3-state Potts model on the trellis lattice, with J₁, J₂, J₂′, J₃ and J₆

The infinite trellis lattice has sites (0,0), (0,1), repeated with periods (2,0) and (1,2), with metric R² = x² + 3y². Each site has one of 3 colours s, and H = Σ J δ(sᵢ, sⱼ), counting each pair once, with couplings labelled by symmetry class.

class | R² | example | pairs per site
1 | 3 | (0,0) to (0,1) | 1/2
2 | 4 | (1,−1) to (0,0) | 1
2′ | 4 | (0,0) to (2,0) | 1
3 | 7 | (0,0) to (2,1) | 1
6 | 16 | (0,0) to (4,0) | 1

Bound the ground-state energy per site, E₀, for (J₁, J₂, J₂′, J₃, J₆) = (8, −7, 3, −6, 4), (−12, 12, −9, 4, 5), (6, −2, 4, 2, 1) and (12, 12, 11, 9, −5).

With spatial averages P = ⟨δ(sᵢ, sⱼ)⟩, the energy per site is E = (1/2)J₁P₁ + J₂P₂ + J₂′P₂′ + J₃P₃ + J₆P₆. An inequality that holds in every state of a small cluster can be averaged over all the cluster's symmetry images. That makes it a linear constraint on these moments in any configuration, periodic or not. Below, a, b, c, … are the values on a cluster's sites, in order, and brackets give the classes of their pairs. Each step adds a constraint that the last optimum violates, and minimizes E again. The steps were picked from a wider search, with the final certificate known.

For (8, −7, 3, −6, 4), E = 4P₁ − 7P₂ + 3P₂′ − 6P₃ + 4P₆. Term by term, E ≥ −13 at the moments (P₁, P₂, P₂′, P₃, P₆) = (0, 1, 0, 1, 0).
On the equilateral triangle a (1,−1), b (0,0), c (2,0) [ab, ac in class 2; bc in 2′], weights −1, 1, 1 give ⟨Σ N²⟩ = 3 − 4P₂ + 2P₂′ ≥ 1, or L₁ = 1 − 2P₂ + P₂′ ≥ 0. Here N is the total weight of the sites of one colour, and 3 integers with a given sum have the least Σ N² when as equal as possible. It was −1 at the last optimum; now linear programming gives E ≥ −10 at (0, 1, 1, 1, 0).
On the triangle a (−2,0), b (2,0), c (0,1) [ac, bc in 3; ab in 6], weights 1, 1, −1 give ⟨Σ N²⟩ = 3 − 4P₃ + 2P₆ ≥ 1, or L₂ = 1 − 2P₃ + P₆ ≥ 0. It was −1; now E ≥ −7 at (0, 1, 1, 1/2, 0).
On (0,0), (2,0), (0,1) [ac in 1; ab in 2′; bc in 3], weights 1, −1, 1 give ⟨Σ N²⟩ = 3 + 2P₁ − 2P₂′ − 2P₃ ≥ 1, or L₃ = 1 + P₁ − P₂′ − P₃ ≥ 0. It was −1/2; now E ≥ −27/4 at (0, 3/4, 1/2, 1/2, 0).
The certificate is E + 27/4 = (7/2)L₁ + (11/4)L₂ + (1/2)L₃ + (7/2)P₁ + (5/4)P₆, in which no term is negative. From above, a search of periodic cells suggests colour 1 where 2x − 3y ≡ 0, 1, 5, 12 mod 16; otherwise colour 2 (8-site cell). Per cell 0 of 4, 6 of 8, 4 of 8, 4 of 8 and 0 of 8 pairs are alike, which matches the optimum, so E₀ = −27/4.
Relative to the ordering energy (a uniformly random configuration’s energy minus this one’s), −2/3 + 27/4 = 73/12, the gap went 103%, 53%, 4.1%, 0, and dropping one constraint reopens it to 53% (L₁), 45% (L₂) or 4.1% (L₃). For general couplings the multipliers are −J₂/2 on L₁, (J₂ + 2J₂′ − 2J₃)/4 on L₂, (−J₂ − 2J₂′)/2 on L₃, (J₁ + J₂ + 2J₂′)/2 on P₁ and (2J₃ + 4J₆ − J₂ − 2J₂′)/4 on P₆. Varying J₃ alone, the proof holds for −17/2 ≤ J₃ ≤ −1/2. Below −17/2 the structure is beaten by colour 1 where 2x − y ≡ 0, 3 mod 8; otherwise colour 2 (4-site cell), with moments (0, 1/2, 0, 1, 1).

For (−12, 12, −9, 4, 5), E = −6P₁ + 12P₂ − 9P₂′ + 4P₃ + 5P₆. With L₁ to L₃, E ≥ −15 at (1, 0, 1, 0, 0).
On (−2,0), (0,0), (2,0) [ab, bc in 2′; ac in 6], weights 1, −1, 1 give ⟨Σ N²⟩ = 3 − 4P₂′ + 2P₆ ≥ 1, or L₄ = 1 − 2P₂′ + P₆ ≥ 0. It was −1; now E ≥ −21/2 at (1, 0, 1/2, 0, 0).
On the sites of L₃, weights −1, 1, 1 give ⟨Σ N²⟩ = 3 − 2P₁ − 2P₂′ + 2P₃ ≥ 1, or L₅ = 1 − P₁ − P₂′ + P₃ ≥ 0. It was −1/2; now E ≥ −17/2 at (1, 0, 1/2, 1/2, 0).
The certificate is E + 17/2 = (5/2)L₄ + 4L₅ + 2(1 − P₁) + 12P₂ + (5/2)P₆. Take colour 1 where 2x − 5y ≡ 0, 4, 19, 23 mod 24; colour 2 for 3, 7, 8, 12; otherwise colour 3 (12-site cell). Per cell 6 of 6, 0 of 12, 6 of 12, 6 of 12 and 0 of 12 pairs are alike, which matches the optimum, so E₀ = −17/2.
Relative to the ordering energy, 2 + 17/2 = 21/2, the gap went 62%, 19%, 0, and dropping one constraint reopens it to 14% (L₄) or 19% (L₅). The simpler choice of colour 1 where x ≡ 0 mod 3; colour 2 for 2; otherwise colour 3 (6-site cell) has moments (1, 0, 0, 0, 0), so the certificate's nonzero term is L₄ = 1, and it lies (5/2)·1 = 5/2 above the lower bound.

For (6, −2, 4, 2, 1), E = 3P₁ − 2P₂ + 4P₂′ + 2P₃ + P₆. With L₁ to L₅, E ≥ −1 at (0, 1/2, 0, 0, 0).
On a (−2,0), b (0,0), c (2,0), d (0,1) [bd in 1; ab, bc in 2′; ad, cd in 3; ac in 6], unit weights give ⟨Σ N²⟩ = 4 + 2P₁ + 4P₂′ + 4P₃ + 2P₆ ≥ 4+1+1, or L₆ = −1 + P₁ + 2P₂′ + 2P₃ + P₆ ≥ 0. It was −1; now E ≥ 0 at (0, 1/2, 0, 0, 1).
The certificate is E = L₁ + L₆ + 2P₁ + P₂′. Take colour 1 where 2x + 3y ≡ 0, 1 mod 6; colour 2 for 2, 3; otherwise colour 3 (6-site cell). Per cell 0 of 3, 3 of 6, 0 of 6, 3 of 6 and 0 of 6 pairs are alike, and the moments are (0, 1/2, 0, 1/2, 0), so E₀ = 0.
Relative to the ordering energy, 8/3, the gap went 38%, 0, and dropping one constraint reopens it to 38% (L₁) or 38% (L₆). The simpler choice of colour 1 where 2x − y ≡ 3 mod 8; colour 2 for 0; otherwise colour 3 (4-site cell) has moments (0, 1/4, 0, 1/2, 1), so the certificate's nonzero terms are L₁ = 1/2 and L₆ = 1, and it lies 1/2 + 1 = 3/2 above the lower bound.

For (12, 12, 11, 9, −5), E = 6P₁ + 12P₂ + 11P₂′ + 9P₃ − 5P₆. With L₁ to L₆, E ≥ −5 at (0, 0, 0, 0, 1).
On the rectangle a (0,0), b (2,0), c (0,1), d (2,1) [ac, bd in 1; ab, cd in 2′; ad, bc in 3], unit weights give ⟨Σ N²⟩ = 4 + 4P₁ + 4P₂′ + 4P₃ ≥ 4+1+1, or L₇ = −1 + 2P₁ + 2P₂′ + 2P₃ ≥ 0. It was −1; now E ≥ −2 at (1/2, 0, 0, 0, 1).
On a (−1,−1), b (1,−1), c (−2,0), d (0,0), e (2,0) [ac, ad, bd, be in 2; ab, cd, de in 2′; ae, bc in a further class 4, with R² = 12; ce in 6], weights 1, 2, −1, 1, 2 give ⟨Σ N²⟩ = 11 + 12P₂ + 6P₂′ − 4P₆ ≥ 4+4+1, or L₈ = 1 + 6P₂ + 3P₂′ − 2P₆ ≥ 0. It was −1; now E ≥ −1/3 at (1/6, 0, 1/3, 0, 1).
On (1,−1), (0,0), (4,0) [ab in 2; ac in 4; bc in 6], weights 1, 1, −1 give ⟨Σ N²⟩ = 3 + 2P₂ − 2P₆ − 2P₄ ≥ 1, or 1 + P₂ − P₆ − P₄ ≥ 0. On the rhombus a (−1,−1), b (1,−1), c (0,0), d (2,0) [ac, bc, bd in 2; ab, cd in 2′; ad in 4], unit weights give ⟨Σ N²⟩ = 4 + 6P₂ + 4P₂′ + 2P₄ ≥ 4+1+1, or −1 + 3P₂ + 2P₂′ + P₄ ≥ 0. Adding these two cancels P₄ and leaves L₉ = 4P₂ + 2P₂′ − P₆ ≥ 0. It was −1/3; now E ≥ 1/2 at (0, 0, 1/2, 0, 1).
The certificate is E − 1/2 = 3L₇ + (5/2)L₉ + 2P₂ + 3P₃ + (5/2)(1 − P₆). Take colour 1 where 2x − y ≡ 0 mod 8; colour 2 for 4; otherwise colour 3 (4-site cell). Per cell 0 of 2, 0 of 4, 2 of 4, 0 of 4 and 4 of 4 pairs are alike, which matches the optimum, so E₀ = 1/2.
Relative to the ordering energy, 11 − 1/2 = 21/2, the gap went 52%, 24%, 7.9%, 0, and dropping one constraint reopens it to 24% (L₇) or 7.9% (L₉). For general couplings the multipliers are J₁/4 on L₇, (2J₂′ − J₁)/4 on L₉, J₁ + J₂ − 2J₂′ on P₂, (2J₃ − J₁)/2 on P₃ and (J₁ − 2J₂′ − 4J₆)/4 on (1 − P₆). Varying J₃ alone, the proof holds for J₃ ≥ 6.

The searches whose results were kept took 0.3 s.